Boundary terms in a cluster bound for the attractive Hubbard model on the ladder with unequal legs at n = 1

Spin-½ electrons move on an infinite one-dimensional lattice with sites A and B in each cell. Each cell's bonds, with the far end's cell offset in brackets, are of three types:
  α (one leg): A–A(1), with t = 1
  β (the other leg): B–B(1), with t = 0.8
  γ (rungs): A–B, with t = 0.5
Each site has three bonds.

  H = −Σ_bonds t T_ij + Σ_sites (U/2) q_i²,

with T_ij = Σ_σ (c†_iσ c_jσ + h.c.) and q_i = n_i − 1. Here U = −4. There is n = 1 electron per site, and e is the ground-state energy per site.

Take the cluster A0 A1 B1 B2, with sites numbered 1 to 4 in that order. Sites are named by position, so B1 is site B of cell 1. Which equalities between the means of equivalent operators raise its lower bound on e most, starting from equal weights?

Bounds are rounded outwards (lower ones down, upper ones up). Gaps and percentages come from the printed numbers.

Averaging a ground state over the lattice's symmetries keeps its energy and gives equivalent terms equal means. So if a cluster operator h has the same total coefficient, for each type of term, as one cell of H, then 2e = ⟨h⟩, which is at least the lowest level λ of h over all sectors of particle number and Sᶻ. Particle–hole symmetry makes a chemical potential unnecessary. A cluster's means refer to the lowest state of h, or to a mixture if there are several. The cluster has the bonds α 12, β 34, γ 23. Equal weights give
  h = −T_12 − 0.8 T_34 − 0.5 T_23 − (q_1² + q_2² + q_3² + q_4²),
and e ≥ −3.1136. The largest sector has 36 states. Some of the means that should agree are (uncertified)
  q_3² 0.745, q_4² 0.760.

Upper bounds come from trial states. Uncorrelated sites, filled at random so as to minimize just the on-site terms, have energy −2. A Hartree–Fock state in a doubled cell (densities that differ by up to 1.67 on equivalent sites) gives e ≤ −2.4317. Matrix-product states of bond dimension 16, 40 and 100 give e ≤ −2.4958, −2.5068 and −2.5100. A gap is the distance from a lower bound to −2.5100, relative to the energy −2 + 2.5100 = 0.5100 gained over the uncorrelated sites.

If operators F and G are equivalent in the lattice, a multiple of F − G may be added to h, and the best one forces ⟨F⟩ = ⟨G⟩. We write X_ij = Σ_σ (c†_iσ c_jσ + h.c.)(n_i,−σ − ½). For the four types of operator whose means disagree most, among simple ones on up to three orbitals, imposing just the most violated relation gives
  X_42 − X_31, with mean 0.085: e ≥ −3.0819;
  X_13 − X_24, with mean 0.066: e ≥ −3.0954;
  q_4² − q_3², with mean 0.015: e ≥ −3.1108;
  q_1² − q_2², with mean 0.012: e ≥ −3.1117.
Each step below makes such trials and keeps the best, reoptimizing all coefficients. An arrow is a translation, and ~ another symmetry.
step | F | G | their sites | ⟨F⟩, ⟨G⟩ before | both after | lower bound | its rise as a share of the starting gap
1 | X_42 | X_31 | B2 A1 → B1 A0 | 0.011, −0.074 | −0.039 | −3.0819 | 5.3%
2 | q_1² | q_2² | A0 → A1 | 0.741, 0.719 | 0.724 | −3.0765 | 0.9%
3 | q_4² | q_3² | B2 → B1 | 0.697, 0.680 | 0.741 | −3.0752 | 0.2%

Step 1 brings in operators that h did not contain. Rounded to three decimals, the final certificate adds to h
  1.455(X_42 − X_31) + 1.142(q_1² − q_2²) + 0.766(q_4² − q_3²).
With 0, 1, 2, … electrons the lowest levels are about −4.00, −4.64, −5.69, −6.151, −6.150, −6.151, −5.69, −4.64, −4.00. The proved minimum gives e ≥ −6.1507/2 ≥ −3.0754. A separate certificate, not shown, has less rounded coefficients, and its own minimum over all particle numbers gives −3.0752.

Optimizing the weights of H's terms imposes 2 relations and gives −3.1094. Whole families, with S_i the spin at i and P_ij = c†_i↑ c†_i↓ c_j↓ c_j↑ + h.c., add to that:
family | more relations | lower bound | share of that gap closed
+ X_ij | 2 | −3.0752 | 5.7%
+ the families on up to two orbitals together | 6 | −3.0752 | 5.7%
The single family's largest mismatch at the optimized weights is X_42 0.045 against X_31 −0.045.
The families q_i q_j, S_i·S_j, P_ij and q_i² q_j², with four relations in all, gain next to nothing alone and have no row. The last row took <0.1 s from a warm start, and the three chosen relations reach 100% of its gain over their starting point.

The gap 0.5652 of the best bound splits among the terms of H by the difference of their uncertified means:
term | coefficient per site | mean in the bound | in the best trial state | part of the gap
q_i² on A | −1 | 0.7398 | 0.7944 | −0.0546
q_i² on B | −1 | 0.7415 | 0.8412 | −0.0997
T_ij on α bonds | −0.5 | 1.7346 | 0.9441 | 0.3953
T_ij on β bonds | −0.4 | 1.7301 | 0.8319 | 0.3593
T_ij on γ bonds | −0.25 | 0.1381 | 0.2788 | −0.0352
These approximate parts add up to 0.5651.

Result: −3.0752 ≤ e ≤ −2.5100, a gap of 111%. The lower bound comes from the separate certificate for step 3. The best mean-field energy found, −2.4317, is too high by 0.0783 to 0.6435.